20 bosons in a tilted double well with attraction: bounds from sums of squares

20 bosons share two modes, with hopping 10, energy offset 2 and on-site interaction U = −1. S_z is half the population difference, and a constant is dropped. On the 21 states of S = 10, with [S_x, S_y] = iS_z,
H = −S_z² − 20 S_x + 2 S_z.
Bound the lowest eigenvalue E.

Bounds are rounded outwards (lower ones down, upper ones up). Gaps and percentages come from the printed numbers, unless stated otherwise.

A coherent state along the unit vector n has ⟨S_x²⟩ = 95 n_x² + 5, so ⟨H⟩ = −95 n_z² − 200 n_x + 20 n_z − 5. At n = (√0.75, 0, −0.5), E ≤ −211.955. At the unrounded minimum the curvatures of ⟨H⟩/S are 8.7063 and 23.032, so harmonic fluctuations would lower its −211.9560 by (√23.032 − √8.7063)²/4, to −212.8103 (uncertified). With m the projection on the unrounded best n, the states m = 9 and 8 lie 15.9 and 32.0 above m = 10, and |⟨10|H|8⟩| ≈ 5.20. Mixing m ≥ 8 gives E ≤ −212.7892, m ≥ 6 gives E ≤ −212.9049, m ≥ 2 gives E ≤ −212.9399 and m ≥ −6 gives E ≤ −212.9409.

Berezin–Lieb. H is an integral over coherent-state projectors, which resolve the identity, of a function found by S_x → 11 n_x and S_x² → 11·11.5 n_x² − 5.5. So E is at least that function's minimum on the sphere. The function is −126.5 n_z² − 220 n_x + 22 n_z + 5.5. Adding 143.5775 (n² − 1) and completing squares, E ≥ 5.5 − 143.5775 − 110²/143.5775 − 11²/17.0775 ≥ −229.438.

Real squares. Adding 1.17 times the Casimir S_x² + S_y² + S_z² = 110 gives H + 128.7 = 1.17 S_x² + 1.17 S_y² + 0.17 S_z² − 20 S_x + 2 S_z. Completing each square, E ≥ −128.7 − 10²/1.17 − 1²/0.17 ≥ −220.053. Equality would need the sharp values S_x ≈ 8.55, S_y = 0 and S_z ≈ −5.88, against ΔS_y ΔS_z ≥ |⟨S_x⟩|/2 ≈ 4.275.

Complex squares are positive too, and bring in the commutators:
A = 1.12 S_x − 0.94 iS_y − 9.9005, A†A = 1.2544 S_x² + 0.8836 S_y² − 22.17712 S_x + 1.0528 S_z + 98.01990025,
B = 0.12 S_z − 0.199 iS_y + 0.53, B†B = 0.039601 S_y² + 0.0144 S_z² − 0.02388 S_x + 0.1272 S_z + 0.2809.
With 1.12 times the Casimir,
H + 123.2 = 1.12 S_x² + 1.12 S_y² + 0.12 S_z² − 20 S_x + 2 S_z = A†A/1.12 + B†B/0.12 + r S_y² − 9.9005²/1.12 − 0.53²/0.12,
where r = 1.12 − 0.94²/1.12 − 0.199²/0.12 ≈ 0.0011 > 0. So E ≥ −123.2 − 9.9005²/1.12 − 0.53²/0.12 ≥ −213.059.

Diagonalization gives E ≤ −212.940964, which is about 0.985 below the best coherent state's −211.9560. Gaps are shares of that 0.985. The ground state's unrounded moments give ⟨A†A/1.12⟩ ≈ 0.073, ⟨B†B/0.12⟩ ≈ 0.042 and ⟨r S_y²⟩ ≈ 0.0031. The harmonic estimate is too high by 13%. The best sums of squares of polynomials of degree d in the spin give these bounds, beside the (uncertified) moments of their dual solutions. Each row has its own certificate, which isn't printed, so d = 1 can beat the rounded squares above.
d | operators | E ≥ | gap | ⟨S_x²⟩ | ⟨S_y²⟩ | ⟨S_z²⟩ | ⟨S_x⟩ | ⟨S_z⟩ | time
1 | 4 | −213.055534 | 12% | 80.14 | 2.65 | 27.21 | 8.85 | −4.45 | 20 ms
2 | 9 | −212.941024 | 0.0061% | 79.36 | 2.89 | 27.75 | 8.80 | −4.56 | 50 ms
exact | – | −212.940965 | – | 79.36 | 2.89 | 27.75 | 8.80 | −4.56 | –

For other spins, with the linear terms multiplied by S/10, the energy, that scale and each method's gap are below. The row S = 10 uses the figures above, and the others unrounded ones.
S | E ≤ | scale | Berezin–Lieb | real squares | d = 1 | d = 2
5/2 | −14.277 | 0.267 | 1813% | 608% | 137% | ≤0.01%
5 | −54.505 | 0.548 | 1583% | 620% | 47% | ≤0.01%
10 | −212.940 | 0.985 | 1675% | 722% | 12% | 0.0061%
20 | −842.180 | 1.79 | 1805% | 816% | 4.1% | ≤0.01%
40 | −3350.406 | 3.39 | 1887% | 875% | 1.8% | ≤0.01%